Lowest energy at 3/2 flux quanta per cell in a rectangular lattice with plane group pm

A spinless charge in the infinite plane has H = (−i∇ − A)² + V, with

V = −0.05 C₁ + 0.05 C₂ + 0.05 C₃
C₁ = cos x
C₂ = cos y
C₃ = cos x sin y

The coordinates are the phases bᵢ·r of the cell's reciprocal basis, so ∇² = ∂x² + 1.5∂y², with energies in units of ħ²b₁²/2m. Reciprocal vectors G = (h, j) have integer entries, and |G|² = h² + 1.5j². Lengths are in units of 1/b₁. The field B = curl A is uniform, and B times the cell's area is 2π × 3/2. Bound the bottom E₀ of the spectrum.

Bounds are rounded outwards (lower ones down, upper ones up) unless marked ≈, and the factors exp(−X/2) and √(1 − exp(−X)) below are rounded up. Percentages come from the printed numbers.

The cell's area is 4π²/√1.5, so B ≈ 0.2923863005, and without V the Landau levels are (2n + 1)B. Term by term V ≥ −(0.05×1 + 0.05×1 + 0.05×1) = −0.15, and subdividing the cell proves V ≥ v = −0.121. Hence E₀ ≥ B + v ≥ 0.1713. By the diamagnetic inequality, E₀ is also at least its value with no field, which plane waves put above −0.0024. To mix the two, let K = (−i∇ − A)² ≥ B and write H = 0.9K + (0.1K + V). The bracket is at least the bottom of −0.1∇² + V, which plane waves put above −0.0223. So E₀ ≥ 0.9B − 0.0223 ≥ 0.2408, better than either.

Let P project on the lowest Landau level. It turns a wave exp(iG·r) into exp(−X/2) times a unitary, with X = |G|²/2B. These are the waves of V and V²:

wave | G² | sum of coefficients' sizes ≤ | X | exp(−X/2) ≤
C₁ | 1 | 1 | 1.71 | 0.426
C₂ | 1.5 | 1 | 2.565 | 0.278
C₃ | 2.5 | 1 | 4.28 | 0.118
C₄ = sin y | 1.5 | 1 | 2.565 | 0.278
C₅ = cos x cos y | 2.5 | 1 | 4.28 | 0.118
C₆ = cos 2x | 4 | 1 | 6.84 | 0.033
C₇ = cos 2x sin y | 5.5 | 1 | 9.41 | 0.010
C₈ = cos 2y | 6 | 1 | 10.3 | 0.006
C₉ = cos x sin 2y | 7 | 1 | 12.0 | 0.003
C₁₀ = cos 2x cos 2y | 10 | 1 | 17.1 | 0.001

So ‖PVP‖ ≤ 0.05×0.426 + 0.05×0.278 + 0.05×0.118 = 0.0411. Each wave leaks out of the level with amplitude √(1 − exp(−X)), so the squared coupling to higher levels is at most (0.05×0.906 + 0.05×0.961 + 0.05×0.994)² ≤ 0.02047. It's also at most ‖PV²P‖, and
V² = 0.003125 − 0.0025 C₄ − 0.005 C₅ + 0.001875 C₆ − 0.0025 C₇ + 0.000625 C₈ + 0.0025 C₉ − 0.000625 C₁₀
makes that at most 0.003125 + 0.0025×0.278 + 0.005×0.118 + 0.001875×0.033 + 0.0025×0.01 + 0.000625×0.006 + 0.0025×0.003 + 0.000625×0.001 ≤ 0.00451. The two blocks of H are at least B − 0.0411 ≥ 0.25128 and 3B + v ≥ 0.75615. The 2×2 matrix with that diagonal and squared coupling 0.00451 gives E₀ ≥ 0.2424, the best so far. From above, the level's Gaussian state damps each wave by exp(−X). Centred at (0, 1)π, where C₁ ≈ 1.00, C₂ ≈ −1.00 and C₃ ≈ 0, it gives E₀ ≤ 0.2795.

The unitaries for (1, 0) and (0, 1) commute up to exp(±2πi × 2/3), so they reduce to 3×3 clock and shift matrices, times phases exp(iθ₁) and exp(iθ₂). Now let P keep N levels. At each θ, Ritz's method gives an upper bound. Any E < (2N + 1)B + v is a lower one if no eigenvalue falls below it on subtracting [PV²P − (PVP)²]/[(2N + 1)B + v − E] (Schur). The best state's energy is stationary in θ, so a grid of half-spacing δ misses it by at most ½Σ|V(G)|(|h| + |j|)²δ² ≈ 0.150δ², an allowance that the lower bounds include.

N | (2N + 1)B + v | E₀ ≥ | E₀ ≤ | width/(B − E₀) | allowance for θ | time
1 | 0.76 | 0.2625 | 0.2676 | 19% | 5.6×10⁻⁵ | 0.3 s
2 | 1.34 | 0.2652 | 0.2675 | 8.7% | 5.6×10⁻⁵ | 0.3 s
4 | 2.51 | 0.26594 | 0.26639 | 1.7% | 6.3×10⁻⁶ | 0.5 s
8 | 4.85 | 0.266007 | 0.266031 | 0.091% | 6.3×10⁻⁶ | 0.7 s
20 | 11.87 | 0.2660084 | 0.2660147 | 0.024% | 6.3×10⁻⁶ | 1.9 s

So 0.2660084 ≤ E₀ ≤ 0.2660147, and the lattice lowers the energy by between 0.0263716 and 0.0263780. The lowest level's upper bound alone finds 94% of the proved 0.0263716. At other fields:

flux quanta | B | E₀ | B − E₀
0 | 0 | [−0.0024, −0.0023] | [0.0023, 0.0024]
1 | 0.19492 | [0.1720, 0.1721] | [0.0228, 0.0230]
3/2 | 0.2923863005 | [0.2660084, 0.2660147] | [0.0263716, 0.0263780]
4 | 0.779697 | [0.7284, 0.7285] | [0.0511, 0.0513]